Closing an energy window from both sides: 10 electrons in 9 orbitals of the molecule NCC#COO with its C2–C3–C4 angle at 180°

The molecule C₃H₅NO₂ (SMILES NCC#COO, with its heavy atoms numbered from the left), with its C2–C3–C4 angle set to 180°. Bond lengths in Å: C2–C3 1.46; C3–C4 1.21. We keep 10 electrons in 9 localized RHF/6-31G orbitals, and freeze the other 36. Filled in the mean field: 1 = σ(C3–C4), 2 = σ(C2–C3), 3 = π(C3–C4), 4 = sp(N), 5 = π′(C3–C4). Empty: 6 = π*′(C3–C4), 7 = π*(C3–C4), 8 = σ*(C2–C3), 9 = σ*(C3–C4).

H = Σ h_pq E_pq + ½ Σ (pq|rs)(E_pq E_rs − δ_qr E_ps), where E_pq = a_p†a_q + b_p†b_q, and a and b annihilate up and down electrons. Our bounds are for this finite model, defined by these rounded integrals, with h_pq = h_qp, (pq|rs) = (qp|rs) = (rs|pq) and all others zero. Repulsion integrals under 15 were replaced by their mean field. All energies are in millihartree.
h11 = −4904, h22 = −4280, h33 = −3804, h44 = −2660, h55 = −3893, h66 = −3520, h77 = −3600, h88 = −3194, h99 = −3343, h12 = −47, h14 = 3, h18 = −45, h19 = −124, h24 = 58, h25 = 6, h28 = 452, h29 = −2, h37 = −258, h45 = −18, h46 = 28, h48 = 122, h56 = −250, h67 = 1, h68 = −8, h69 = 3, h78 = 2, h79 = −5, h89 = 165
(11|11) = 758, (11|22) = 390, (11|33) = 540, (11|44) = 164, (11|55) = 543, (11|66) = 534, (11|77) = 538, (11|88) = 382, (11|99) = 723, (22|22) = 711, (22|33) = 362, (22|44) = 249, (22|55) = 396, (22|66) = 393, (22|77) = 428, (22|88) = 655, (22|99) = 431, (33|33) = 480, (33|44) = 161, (33|55) = 440, (33|66) = 450, (33|77) = 485, (33|88) = 344, (33|99) = 541, (44|44) = 714, (44|55) = 172, (44|66) = 169, (44|77) = 173, (44|88) = 274, (44|99) = 169, (55|55) = 486, (55|66) = 484, (55|77) = 455, (55|88) = 375, (55|99) = 545, (66|66) = 515, (66|77) = 474, (66|88) = 373, (66|99) = 559, (77|77) = 521, (77|88) = 407, (77|99) = 565, (88|88) = 662, (88|99) = 420, (99|99) = 745
(13|13) = 80, (15|15) = 80, (16|16) = 31, (17|17) = 31, (19|19) = 136, (23|23) = 18, (25|25) = 26, (26|26) = 29, (27|27) = 34, (28|28) = 152, (29|29) = 19, (35|35) = 19, (37|37) = 136, (39|39) = 32, (56|56) = 135, (57|57) = 15, (58|58) = 15, (59|59) = 33, (67|67) = 20, (68|68) = 22, (69|69) = 49, (78|78) = 27, (79|79) = 50, (89|89) = 15
(11|12) = −27, (11|18) = 49, (11|28) = −99, (11|29) = 24, (11|48) = −20, (11|89) = 16, (22|18) = −20, (22|19) = 77, (22|28) = −21, (22|29) = −58, (22|37) = 123, (22|48) = −33, (22|56) = 125, (22|89) = 32, (33|18) = 18, (33|19) = −15, (33|28) = −76, (33|29) = 15, (33|37) = −19, (33|48) = −16, (33|56) = −16, (44|28) = 36, (44|37) = 27, (44|46) = −28, (44|48) = 51, (44|56) = 29, (55|28) = −84, (55|48) = −18, (66|28) = −87, (66|37) = −15, (66|48) = −18, (66|56) = −18, (77|28) = −94, (77|48) = −21, (88|18) = −17, (88|19) = 79, (88|29) = −48, (88|37) = 114, (88|48) = −30, (88|56) = 115, (88|89) = 33, (99|12) = −21, (99|18) = 41, (99|28) = −115, (99|48) = −22, (99|89) = 26
(12|19) = 18, (12|37) = 20, (12|56) = 20, (13|27) = 27, (13|78) = −21, (13|79) = 57, (15|25) = 16, (15|26) = 27, (15|68) = −21, (15|69) = 57, (16|59) = 30, (17|39) = 30, (18|37) = −15, (18|56) = −15, (19|28) = −32, (19|29) = −18, (19|37) = 104, (19|56) = 104, (19|89) = 20, (23|27) = 23, (23|78) = −20, (25|26) = 26, (25|58) = −18, (25|68) = −21, (26|58) = −19, (26|68) = −24, (26|69) = 19, (27|38) = −18, (27|78) = −28, (27|79) = 21, (28|37) = −37, (28|56) = −37, (28|89) = −19, (29|37) = −18, (29|56) = −19, (35|67) = 18, (37|56) = 108, (38|78) = 17, (58|68) = 17, (78|79) = −16

We want a narrow window on the energy E of the lowest singlet. Is the lower bound or the trial state more at fault? The variational 2-RDM (two-electron reduced density matrix) lower bound, or bootstrap, is a semidefinite program. Its unknowns are the one- and two-body moments (expectation values), and it minimizes ⟨H⟩ under conditions that the true state meets. The moments that it finds, the minimizer, need not be those of any state. They can be taken real, and averaged over spin rotations. We start with the sum rules ⟨N⟩ = 10, ⟨E_pq N⟩ = 10⟨E_pq⟩ and ⟨S²⟩ = 0, and with ⟨O†O⟩ ≥ 0 for every O that removes two electrons (the P condition), adds two (Q) or moves one (G). At each step we try further conditions, going on to larger ones, up to a limit, if none gains much. We shortlist them by their results, and from that list keep the cheapest that gains at least half as much as the best. We then try some larger trial states, and take the smallest that would gain more than that condition did. As if full CI were out of reach, we allow at most 4498 coefficients.

For orbital 1, say, α1 = a1†a1, β1 = b1†b1, α1′ = 1 − α1, n1 = E11, m1 = 2 − n1, S1 is its spin, and z1, s1 and d1 project on zero, single and double occupation. A configuration lists the number of electrons in each orbital. The upper bound comes from a cheap configuration-interaction (CI) trial state, here CI in the configurations 222220000, 221211100, 220220200, 222202000, 122211001, 121220101, 202220020 and 022220002, at −22804.716. Its main configurations, with their weights rounded down, are 222220000 94.9%, 221211100 1.6%, 220220200 1.1%, 222202000 1.0%, 202220020 0.45%, 122211001 0.32%. We start from the minimizer's likeliest configuration, and add others, now and later, in order of their gains in perturbation theory. Numbers are computed in floating point unless they are called proved. Proved bounds are rounded outwards. Unproved energies and gains can be off by 1 in their last digit, as we round them so that they add up. Working uses the printed numbers, an expectation value given without working uses the unrounded moments, and a 0 may be a small number rounded.

Step 1. P, Q and G give −22833.261, which leaves a gap of 28.545. We show a few of the moments, rounded, in units of 10⁻⁴. We mostly pick ones that differ a lot from the trial state's, or that a test below depends on.
moment | meaning | trial state | minimizer
d7 | π*(C3–C4) doubly occupied | 111 | 196
m3n7 | holes in π(C3–C4) times electrons in π*(C3–C4) | 637 | 975
S3·S5 | spin correlation of π(C3–C4) and π′(C3–C4) | −11 | 79
S5·S7 | spin correlation of π′(C3–C4) and π*(C3–C4) | 10 | −79
S6·S7 | spin correlation of π*′(C3–C4) and π*(C3–C4) | −11 | 87
E61E95 | electrons from σ(C3–C4) to π*′(C3–C4) and from π′(C3–C4) to σ*(C3–C4) | −17 | −331
E63E75 | electrons from π(C3–C4) to π*′(C3–C4) and from π′(C3–C4) to π*(C3–C4) | 1065 | 2247
Against the trial state, the minimizer changes the terms of H that move no electrons by +37.31. Among the others, it saves most on moving two electrons from π(C3–C4) and π′(C3–C4) to π*′(C3–C4) and π*(C3–C4) (−9.01), then two electrons from σ(C3–C4) and π′(C3–C4) to π*′(C3–C4) and σ*(C3–C4) (−6.19), then two electrons from σ(C2–C3) and π(C3–C4) to π*(C3–C4) and σ*(C2–C3) (−6.11).
With K = n6 + n7 + n8 + n9 electrons excited, ⟨K(K − 1)⟩/⟨K⟩ would be 1 for double excitations alone. It is 1.00 in the trial state and 1.94 in the minimizer, whose excitations come in larger bunches.

Erdahl's T1 condition is ⟨O†O + OO†⟩ ≥ 0 for any sum O of products of three annihilators. The three-body terms cancel. T2 is like T1, but for products of a creator followed by two annihilators. The negative eigenvalues of the whole T1 matrix, over spin orbitals, add up to −2938 in those units, with most weight on products of the orbitals 278 (5%), 367 (4%), 356 (4%) and 258 (4%). Those of T2 add up to −15026, led by 7†37 (2%), 6†37 (2%), 3†37 (2%) and 3†28 (2%).

To find the numbered tests, we scan thousands of simple inequalities at the minimizer, and pick a few that it breaks, favouring short ones with a large estimated gain.

(1) The spin of π*′(C3–C4) can couple to π*(C3–C4) only while that holds one electron, and S6·S7 is −¾ in a singlet and ¼ in a triplet. So S6·S7 ≤ ¼ s7.
⟨¼ s7 − S6·S7⟩ = ¼(215) − 87 ≈ −33, which is impossible. The trial state gives 60.

(2) This tests the amplitude for moving two electrons from π(C3–C4) and π*′(C3–C4) to π′(C3–C4) and π*(C3–C4) with the T1 operators u = b3a5a7, v = a3b3a6 and w = a3b5a7, writing (u,v) for ⟨u†v + vu†⟩.
(u,u) = ⟨β3α5α7 + β3′α5′α7′⟩ = ⟨α7 + β3′α5′ − β3′α7 − α5′α7⟩ = 303 + 64 − 192 − 115 = 60
(v,v) = ⟨α3β3α6 + α3′β3′α6′⟩ = ⟨α6 + α3′β3′ − α3′α6 − β3′α6⟩ = 298 + 183 − 127 − 76 = 278
(w,w) = ⟨α3β5α7 + α3′β5′α7′⟩ = ⟨α7 + α3′β5′ − α3′α7 − β5′α7⟩ = 303 + 64 − 295 − 62 = 10
(u,v) = ⟨−a5†a7†a6a3⟩ = 169
(u,w) = ⟨−a3†b5†b3a5⟩ = 53
(v,w) = ⟨a7†b5†b3a6⟩ = 48
For O = 2u − v − w, (O,O) = 4(60) + 278 + 10 − 4(169) − 4(53) + 2(48) = −264, which is impossible. The trial state gives 35.

Braces limit O to some orbitals. Three sets in braces give the orbitals for each of O's three factors. Doublet or quartet limits O to that spin. We can ask that a few orbitals have a positive reduced density matrix, with only the electron numbers and spins that the other orbitals can complete. Its higher moments are new unknowns, shared with any other condition on those orbitals.
A condition's cost is its number of Lagrange multipliers: one for an equation or inequality, and r(r + 1)/2 for each spin block with r rows, which makes 10044 for P, Q and G. Its least eigenvalue is that of its matrix at the current minimizer, in the moments' units, with a row for each distinct product of operators. Its gain is the rise in the bound when we add it and solve again. A density matrix has a row for each allowed state. Higher moments are chosen to make the least eigenvalue as large as possible, even where kept conditions share them.
To search for good orbitals for a type of condition, we estimate the gains of many choices, solve with up to three of the most promising, and list the best. Other candidates may just take the orbitals of a numbered test. In all we solve with 11 conditions, and list 7.
condition | cost | least eigenvalue | gain
(2) with any coefficients | 6 | −44 | 0.364
density matrix of {6,7} | 15 | −16 | 0.054
density matrix of {2,8,9} | 105 | −1.1 | 0.313
doublet T1 on {3,5}{6,7}{3,5,6,7} | 136 | −59 | 0.775
quartet T1 on {1,2,5,6,8,9} | 210 | −11 | 0.285
T2 on {2,5,8}†{3,7}{2,5,6} | 837 | −53 | 1.587
density matrix of {3,5,6,7} | 945 | −1.9 | 1.153
We keep T2 on {2,5,8}†{3,7}{2,5,6}, and the gap falls to 26.958.

We can also lower the upper bound. The trial state has 11 coefficients, one for each spin-adapted configuration, and we try some with more.
trial state | coefficients | fall in energy
CI with a fixed number of electrons in each group of orbitals (2 in {1,9}, 2 in {2,8}, 2 in {3,7}, 2 in {4}, 2 in {5,6}) | 150 | 10.100
CISD (up to two electrons moved from 222220000) | 231 | 9.001
CISDT (up to three electrons moved from 222220000) | 1071 | 9.249
CISDTQ (up to four electrons moved from 222220000) | 2751 | 15.352
We move to CI with a fixed number of electrons in each group of orbitals (2 in {1,9}, 2 in {2,8}, 2 in {3,7}, 2 in {4}, 2 in {5,6}), at −22814.816, and the gap falls to 16.858.

Step 2.
moment | meaning | trial state | minimizer
d8 | σ*(C2–C3) doubly occupied | 52 | 76
m1m2 | holes in σ(C3–C4) times holes in σ(C2–C3) | 4 | 119
S6·S7 | spin correlation of π*′(C3–C4) and π*(C3–C4) | −16 | 18
S8·S9 | spin correlation of σ*(C2–C3) and σ*(C3–C4) | 0 | 9
E61E95 | electrons from σ(C3–C4) to π*′(C3–C4) and from π′(C3–C4) to σ*(C3–C4) | 14 | −324
⟨K(K − 1)⟩/⟨K⟩ is 1.74, against 1.13 in the trial state.

The negative eigenvalues of T1 add up to −2119, led by 278 (4%), 179 (3%), 128 (3%) and 258 (3%). Those of T2 add up to −10544, led by 6†37 (1%), 3†16 (1%), 6†39 (1%) and 5†37 (1%).

(3) W = S7·S8 − 3 S8·S9 vanishes unless σ*(C2–C3) has an unpaired electron. If only orbital 7 has one too, W ≥ −¾, and if only 9 has, W ≥ −¾. If both have, W is −½ in the quartet and ½ ± ½√13 in the doublets. So, rounding down, W ≥ −(11/8) s8.
⟨(11/8) s8 + S7·S8 − 3 S8·S9⟩ = (11/8)(18) + (−13) − 3(9) = −15.25, which is impossible. The trial state gives 30.

(4) The spin of σ*(C3–C4) can couple to σ*(C2–C3) only while that holds one electron. So S8·S9 ≤ ¼ s8.
⟨¼ s8 − S8·S9⟩ = ¼(18) − 9 = −4.5, which is impossible. The trial state gives 7.4. Mixing in 4.5/11.9 ≈ 38% of the trial state would repair it, so alone it can close at most that much of the gap.

We solve with 11 conditions, and list 8.
condition | cost | least eigenvalue | gain
(4) alone | 1 | – | 0.022
density matrix of {7,8,9} | 105 | −0.96 | 0.068
doublet T1 on {8,9}{1,2,8}{1,2,6,9} | 435 | −25 | 0.873
(3) for every choice of orbitals | 504 | – | 0.027
quartet T1 on {1,2,5,6,7,8,9} | 630 | −10 | 0.404
density matrix of {3,5,6,7} | 945 | −1.2 | 0.664
density matrix of {1,2,8,9} | 945 | −1.0 | 3.205
T2 on {1,2,8,9}†{2,8}{1,2,8,9} | 1386 | −39 | 2.088
We keep the density matrix of {1,2,8,9}, and the gap falls to 13.653.

trial state | coefficients | fall in energy
the same CI with 121220110, 122211010 and 202220200 added | 155 | 1.780
multireference CISD (up to two electrons moved from 222220000 or 221211100) | 852 | 3.919
CI with at most two singly occupied orbitals | 1386 | −44.422
CISDTQ (up to four electrons moved from 222220000) | 2751 | 5.252
We move to multireference CISD (up to two electrons moved from 222220000 or 221211100), at −22818.735, and the gap falls to 9.734.

Step 3.
moment | meaning | trial state | minimizer
n7 | electrons in π*(C3–C4) | 508 | 605
z1 | σ(C3–C4) empty | 16 | 40
m3n7 | holes in π(C3–C4) times electrons in π*(C3–C4) | 749 | 988
S1·S7 | spin correlation of σ(C3–C4) and π*(C3–C4) | 10 | 24
E73² | a pair from π(C3–C4) to π*(C3–C4) | −2158 | −2503
Against the trial state, the minimizer changes the terms of H that move no electrons by +15.02. Among the others, it saves most on moving a pair from π(C3–C4) to π*(C3–C4) (−4.70), then two electrons from σ(C3–C4) and π′(C3–C4) to π*′(C3–C4) and σ*(C3–C4) (−3.50), then a pair from π′(C3–C4) to π*′(C3–C4) (−3.20).
⟨K(K − 1)⟩/⟨K⟩ is 1.61, against 1.11 in the trial state.

The negative eigenvalues of T1 add up to −1418, led by 169 (4%), 139 (4%), 167 (4%) and 337 (4%). Those of T2 add up to −7089, led by 6†37 (2%), 6†39 (2%), 3†16 (2%) and 3†37 (2%).

(5) The spin of π*(C3–C4) can couple to σ(C3–C4) only while that holds one electron. So S1·S7 ≤ ¼ s1.
⟨¼ s1 − S1·S7⟩ = ¼(70) − 24 = −6.5, which is impossible. The trial state gives 12.3.

(6) This tests the amplitude for moving two electrons from π(C3–C4) and π*′(C3–C4) to π′(C3–C4) and π*(C3–C4) with the T1 operators u = b3a5a7, v = a5b5a6 and w = a3b3a6.
(u,u) = ⟨β3α5α7 + β3′α5′α7′⟩ = ⟨α7 + β3′α5′ − β3′α7 − α5′α7⟩ = 303 + 66 − 199 − 73 = 97
(v,v) = ⟨α5β5α6 + α5′β5′α6′⟩ = ⟨α6 + α5′β5′ − α5′α6 − β5′α6⟩ = 288 + 167 − 277 − 174 = 4
(w,w) = ⟨α3β3α6 + α3′β3′α6′⟩ = ⟨α6 + α3′β3′ − α3′α6 − β3′α6⟩ = 288 + 195 − 74 − 65 = 344
(u,v) = ⟨−a7†b3†b5a6⟩ = −17
(u,w) = ⟨−a5†a7†a6a3⟩ = 190
(v,w) = ⟨a5†b5†b3a3⟩ = 2
For O = 5u + 4v − 3w, (O,O) = 25(97) + 16(4) + 9(344) + 40(−17) − 30(190) − 24(2) = −843, which is impossible. The trial state gives 518.

We solve with 23 conditions, and list 9. From a long list like this one we also drop some at random, but never the best of all.
condition | cost | least eigenvalue | gain
density matrix of {1,7} | 15 | −3.3 | 0.021
T1 on {3,5}{3,5}{6,7} | 39 | −24 | 0.245
T1 on {3,5,6,7} | 220 | −32 | 0.425
T2 on {1,2,8,9}†{2,8}{1,2,8,9} | 1386 | 1.3 | 0.000
doublet T1 on {1,3,5}{1,6,7,9}{3,5,6,7,9} | 1830 | −31 | 1.157
T1 on {1,3,5,6,7,9} | 2695 | −34 | 1.399
T1 on {1,3,5,6,7,8,9} | 6958 | −37 | 2.050
doublet T1 on {6,7,8,9}{1,2,3,5,6,7,9}{1,2,3,5,7,8,9} | 11026 | −38 | 3.466
T1 on {6,7,8,9}{1,2,3,5,7,8,9}{2,3,5,6,7,8,9} | 11818 | −38 | 3.264
The last addition has cut the gain of T2 on {1,2,8,9}†{2,8}{1,2,8,9} from 2.088 to 0.000. We keep T1 on {1,3,5,6,7,8,9}, and the gap falls to 7.684.

trial state | coefficients | fall in energy
the same CI with 202202020, 200220220 and 020220202 added | 855 | 0.595
the same CI with 202202020, 200220220, 020220202, 022202002, 101220121, 102211021, 002220022 and 110220211 added | 863 | 1.033
multireference CISD (up to two electrons moved from 222220000, 221211100 or 220220200) | 948 | 0.487
CISDTQ (up to four electrons moved from 222220000) | 2751 | 1.333
The condition gained more, so the trial state stays.

Step 4.
moment | meaning | trial state | minimizer
n7 | electrons in π*(C3–C4) | 508 | 590
m2m3 | holes in σ(C2–C3) times holes in π(C3–C4) | 17 | 92
m2n7 | holes in σ(C2–C3) times electrons in π*(C3–C4) | 26 | 103
E73² | a pair from π(C3–C4) to π*(C3–C4) | −2158 | −2418
E73E65 | electrons from π(C3–C4) to π*(C3–C4) and from π′(C3–C4) to π*′(C3–C4) | −2752 | −2928
⟨K(K − 1)⟩/⟨K⟩ is 1.32, against 1.11 in the trial state.

The negative eigenvalues of T1 add up to −508, led by 278 (9%), 378 (4%), 268 (4%) and 258 (4%). Those of T2 add up to −2603, led by 3†28 (3%), 2†28 (3%), 7†37 (3%) and 8†28 (2%).

T2′ extends T2 by letting each of its two squares add its own single annihilators, on any of the same orbitals, to O. Three-positivity is ⟨O†O⟩ ≥ 0 for every O with terms of degree one and three, with the three-body moments as new unknowns.
We solve with 10 conditions, and list 9.
condition | cost | least eigenvalue | gain
three-positivity on {2,3,8} | 1094 | −3.9 | 0.067
quartet T1 | 3570 | −4.4 | 0.192
doublet T1 on {2,3,6,7,8}{2,3,6,7,8,9}{1,3,5,6,7,8,9} | 9870 | −16 | 1.304
quartet T2 on {1,2,3,5,6,7,8} | 10878 | −15 | 1.054
doublet T1 on {6,7,8,9}{1,2,3,5,6,7,9}{1,2,3,5,7,8,9} | 11026 | −15 | 1.584
three-positivity on {1,2,3,7,8} | 21330 | −18 | 0.611
T2′ on {1,2,3,7,8,9} | 30201 | −34 | 0.931
quartet T2 on {1,2,3,4,5,6,7,8,9}†{1,3,5,6,7,8,9}{2,3,5,6,7,8,9} | 31878 | −19 | 2.034
all of T1 | 32490 | −18 | 2.098
We keep doublet T1 on {2,3,6,7,8}{2,3,6,7,8,9}{1,3,5,6,7,8,9}, and the gap falls to 6.380.

trial state | coefficients | fall in energy
the same CI with 202202020, 200220220 and 020220202 added | 855 | 0.595
the same CI with 202202020, 200220220, 020220202, 022202002, 101220121, 102211021, 002220022 and 110220211 added | 863 | 1.033
multireference CISD (up to two electrons moved from 222220000, 221211100 or 220220200) | 948 | 0.487
CISDTQ (up to four electrons moved from 222220000) | 2751 | 1.333
We move to CISDTQ (up to four electrons moved from 222220000), at −22820.068, and the gap falls to 5.047.

Step 5.
moment | meaning | trial state | minimizer
m3 | holes in π(C3–C4) | 513 | 561
m5 | holes in π′(C3–C4) | 511 | 561
n7 | electrons in π*(C3–C4) | 521 | 579
E91² | a pair from σ(C3–C4) to σ*(C3–C4) | −727 | −813
E63E75 | electrons from π(C3–C4) to π*′(C3–C4) and from π′(C3–C4) to π*(C3–C4) | 1116 | 1408
Against the trial state, the minimizer changes the terms of H that move no electrons by +9.04. Among the others, it saves most on moving two electrons from π(C3–C4) and π′(C3–C4) to π*′(C3–C4) and π*(C3–C4) (−6.27).

The negative eigenvalues of T1 add up to −184, led by 159 (8%), 256 (6%), 139 (5%) and 268 (5%). Those of T2 add up to −1359, led by 6†56 (3%), 2†28 (3%), 5†56 (2%) and 7†37 (2%).

We solve with 7 conditions, and list 5.
condition | cost | least eigenvalue | gain
density matrix of {2,5,6,8} | 945 | −0.21 | 0.182
three-positivity on {2,5,6,8} | 5732 | −5.8 | 0.119
doublet T1 on {1,2,5,7,9}{1,6,7,8,9}{1,2,3,4,5,9} | 14196 | −5.2 | 0.321
quartet T2 on {1,2,3,5,6,7,8,9} | 25200 | −8.9 | 0.829
all of T1 | 32490 | −7.2 | 0.794
We keep quartet T2 on {1,2,3,5,6,7,8,9}, and the gap falls to 4.218.

trial state | coefficients | fall in energy
the same CI with 020202202, 200202220 and 101202121 added | 2755 | 0.070
the same CI with 020202202, 200202220, 101202121, 100211221, 110202211, 120202210, 001211122 and 010211212 added | 2764 | 0.101
The condition gained more, so the trial state stays.

We stop here, at our limit of five steps.

These five additions cost 43810. Leaving out each addition in turn would lose 0.000, 0.498, 0.227, 0.135 and 0.829. So T2 on {2,5,8}†{3,7}{2,5,6} could now be dropped. For comparison, with the last trial state, P, Q and G would leave 4.737 with all of T1 at a cost of 32490, or 0.783 with all of T2′ at a cost of 332028.

For the conditions that we kept, the Lagrange multipliers write H as a constant plus terms with nonnegative expectation values (a sum-of-squares certificate, too long to print). Rounding them and the trial state, checking in exact arithmetic and rounding the result outwards proves −22824.286 ≤ E ≤ −22820.068.
Evaluating the certificate in the trial state shows where the remaining gap is, rounded so as to add up: 0.134 in P, 0.260 in Q, 1.811 in G, 0.093 in the density matrix of {1,2,8,9}, 0.564 in T1 on {1,3,5,6,7,8,9}, 0.216 in doublet T1 on {2,3,6,7,8}{2,3,6,7,8,9}{1,3,5,6,7,8,9} and 1.140 in quartet T2 on {1,2,3,5,6,7,8,9}. The other condition has under 0.001. Full CI, which is affordable here, gives −22820.197, so 0.129 of the gap is the trial state's own error.